Relaxation rate of a facilitated spin chain with a softened constraint

In equilibrium the sites of an infinite chain independently hold 0 or 1, with probabilities 1/5 and 4/5. Site i is redrawn at rate 1 if at least one of the sets {i − 1, i + 2}, {i − 1, i + 3} and {i + 1, i + 2} holds only 1's, and at rate 1/20 otherwise. Bound the generator's gap Δ.

All bounds are rounded outwards (lower ones down, upper ones up). The percentage width comes from the printed bounds, as does the percentage after “at least”, which is rounded down.

Minus the generator is H = Σhᵢ, where hᵢ = g(1 − average over site i), and the rate g depends on the context, which is written with a dot for that site. Comparison with independent sites gives Δ ≥ 1/20.

On 2 free sites (in parentheses) between fixed ones, the slowest blocks of H are
0(00,01,10,11)000 (and 1 more with this spectrum): [[8,−4,−4,0], [−1,5,0,−4], [−1,0,5,−4], [0,−1,−1,2]]/100, eigenvalues 0, 1/20 (×2), 1/10
0(00,01,10,11)001 (and 4 more with this spectrum): [[8,−4,−4,0], [−1,5,0,−4], [−1,0,81,−80], [0,−1,−20,21]]/100, characteristic polynomial x(20x − 1)(2000x² − 2200x + 181), eigenvalues 0, 1/20, 0.0896, 1.01
0(00,01,10,11)101: [[8,−4,−4,0], [−1,81,0,−80], [−1,0,81,−80], [0,−20,−20,40]]/100, characteristic polynomial x(100x − 81)(100x² − 129x + 10), eigenvalues 0, 0.0828, 81/100, 1.21
0(00,01,10,11)110 (and 4 more with this spectrum): [[84,−80,−4,0], [−20,100,0,−80], [−1,0,81,−80], [0,−20,−20,40]]/100, characteristic polynomial x(x − 1)(100x² − 205x + 86), eigenvalues 0, (41 − √305)/40, 1, (41 + √305)/40
1(00,01,10,11)100: [[84,−4,−80,0], [−1,81,0,−80], [−20,0,24,−4], [0,−20,−1,21]]/100, eigenvalues 0, 1/20, 1, 21/20

On 3 free sites, the slowest blocks of H are
0(000,001,010,011,100,101,110,111)000: [[12,−4,−4,0,−4,0,0,0], [−1,9,0,−4,0,−4,0,0], [−1,0,9,−4,0,0,−4,0], [0,−1,−1,82,0,0,0,−80], [−1,0,0,0,9,−4,−4,0], [0,−1,0,0,−1,6,0,−4], [0,0,−1,0,−1,0,6,−4], [0,0,0,−20,0,−1,−1,22]]/100, characteristic polynomial x(20x − 1)²(10x − 1)²(50000x³ − 62500x² + 12300x − 617), eigenvalues 0, 1/20 (×2), 0.0824, 1/10 (×2), 0.147, …
0(000,001,010,011,100,101,110,111)001: [[12,−4,−4,0,−4,0,0,0], [−1,9,0,−4,0,−4,0,0], [−1,0,85,−80,0,0,−4,0], [0,−1,−20,101,0,0,0,−80], [−1,0,0,0,9,−4,−4,0], [0,−1,0,0,−1,6,0,−4], [0,0,−1,0,−1,0,82,−80], [0,0,0,−20,0,−1,−20,41]]/100, eigenvalues 0, 1/20, 0.0893, 0.0896, 0.140, …

Upper bounds. A test function Σₓe^(ikx)uₓ gives Δ ≤ f/S, its Dirichlet form over its variance, per site. Below, [w] is 1 where the string w occurs and 0 elsewhere. For u = [0000] at k = 0, f sums probability × rate × |change|² over one direction of each move that contributes: 000(1→0)000 4/78125 × 1/100 × 16; 000(1→0)001 16/78125 × 1/100 × 9; 000(1→0)01 16/15625 × 1/100 × 4; 000(1→0)10 16/15625 × 1/100 × 1; 000(1→0)11 64/15625 × 1/5 × 1; 100(1→0)000 16/78125 × 1/100 × 9; 100(1→0)001 64/78125 × 1/100 × 4; 100(1→0)01 64/15625 × 1/100 × 1; 10(1→0)000 16/15625 × 1/100 × 4; 10(1→0)001 64/15625 × 1/100 × 1; 1(1→0)000 16/3125 × 1/100 × 1. S is the Fourier sum of the covariances at all distances, and both come from unrounded values. The best few distinct bounds from each length of string, with k the best multiple of π/2 or π/3 for each u:
u | mean | covariance at distance 0, 1, … | k | S | f | Δ ≤
[0] | 1/5 | 4/25 | 0 | 4/25 | 0.1442 | 0.902
[00] | 1/25 | 24/625, 4/625 | 0 | 32/625 | 0.0466 | 0.911
[01] | 4/25 | 84/625, −16/625 | π | 116/625 | 0.1818 | 0.980
[000] | 1/125 | 124/15625, 24/15625, 4/15625 | 0 | 36/3125 | 141/15625 | 47/60
[101] | 16/125 | 0.112, −256/15625, 64/15625 | π | 0.1526 | 0.1365 | 0.895
[0000] | 1/625 | 0.00160, 0.000317, 24/390625, 4/390625 | 0 | 928/390625 | 2192/1953125 | 137/290
[00000] | 1/3125 | 0.000320, 0.0000639, 0.0000127, 2.46×10⁻⁶, … | 0 | 0.0004788 | 0.0002437 | 0.509
[000000] | 1/15625 | 0.0000640, 0.0000128, 2.56×10⁻⁶, 5.08×10⁻⁷, … | 0 | 23424/244140625 | 0.0000525697024 | 263/480
Optimizing u on 2, 3, 7, 9 sites (2, 4, 64, 256 parameters, 0.5 s) gives Δ ≤ 0.829, 0.681, 0.371, 0.367 at k = 0.

Lower bounds. Let εₘ be the least nonzero level of m consecutive terms with the worst fixed boundary. Terms more than 3 apart commute, so their products are ≥ 0, and ‖h‖ ≤ 1. Squaring the block and adding its translates, as Knabe did, then gives Δ ≥ (mεₘ − 3²)/(m − 3), which no length below makes positive. More flexibly, a semidefinite program makes Σᵢⱼhᵢhⱼ/(m − |i − j|) − γΣhᵢ/m + Y⊗1 − 1⊗Y ≥ 0 on the block, where Y acts on the excited states of m − 1 terms, within each class of strings that they connect. Over all translates Y cancels and only distant products are missing, so H² ≥ γH and Δ ≥ γ.
m | largest matrix | εₘ ≥ | that boundary | unknowns in Y | γ | seconds
4 | 16 | 1/20 | 0…000 | 448 | 0.177 | 0.1
5 | 32 | 1/20 | 0…000 | 1920 | 0.227 | 2
6 | 64 | 1/20 | 0…000 | 7936 | 0.285 | 83
7 | 128 | 0.049999 | 0…000 | – | not run | 0.1
8 | 256 | 0.049999 | 0…000 | – | not run | 0.6

What mattered at m = 5. Each version of that inequality is limited by a worst block state (uncertified), whose products at distance 0, 1, … add up to about the best γ, in units of its energy. With Y = 0 it has ≈0, ≈0, ≈0, 50, 50% of its energy on successive terms (averaged over degenerate states), whereas Y forces equal shares.
version | % of its energy in the leading contexts | products by distance | γ
Y = 0 | 1·100: 52, 1·000: 28, 0·100: 13, 0·000: 7 | 0.0500, ≈0, ≈0, ≈0, ≈0 | 0.0499
no products beyond distance 3 | 0·000: 23, 1·000: 18, 0·001: 18, 0·010: 12, the rest: 29 | 0.079, 0.023, 0.045, 0.036 | 0.183
full | 0·000: 22, 1·000: 18, 0·001: 18, 0·010: 13, the rest: 29 | 0.085, 0.021, 0.041, 0.038, 0.042 | 0.227

So 0.285 ≤ Δ ≤ 0.367, a width of 22% of the upper bound. The level ε₈ ≤ 0.050001, with ≈0, ≈0, ≈0, ≈0, ≈0, ≈0, 50, 50% of its energy on successive terms (averaged over its degenerate states), lies at least 82% below Δ: the ends put it inside the bulk gap.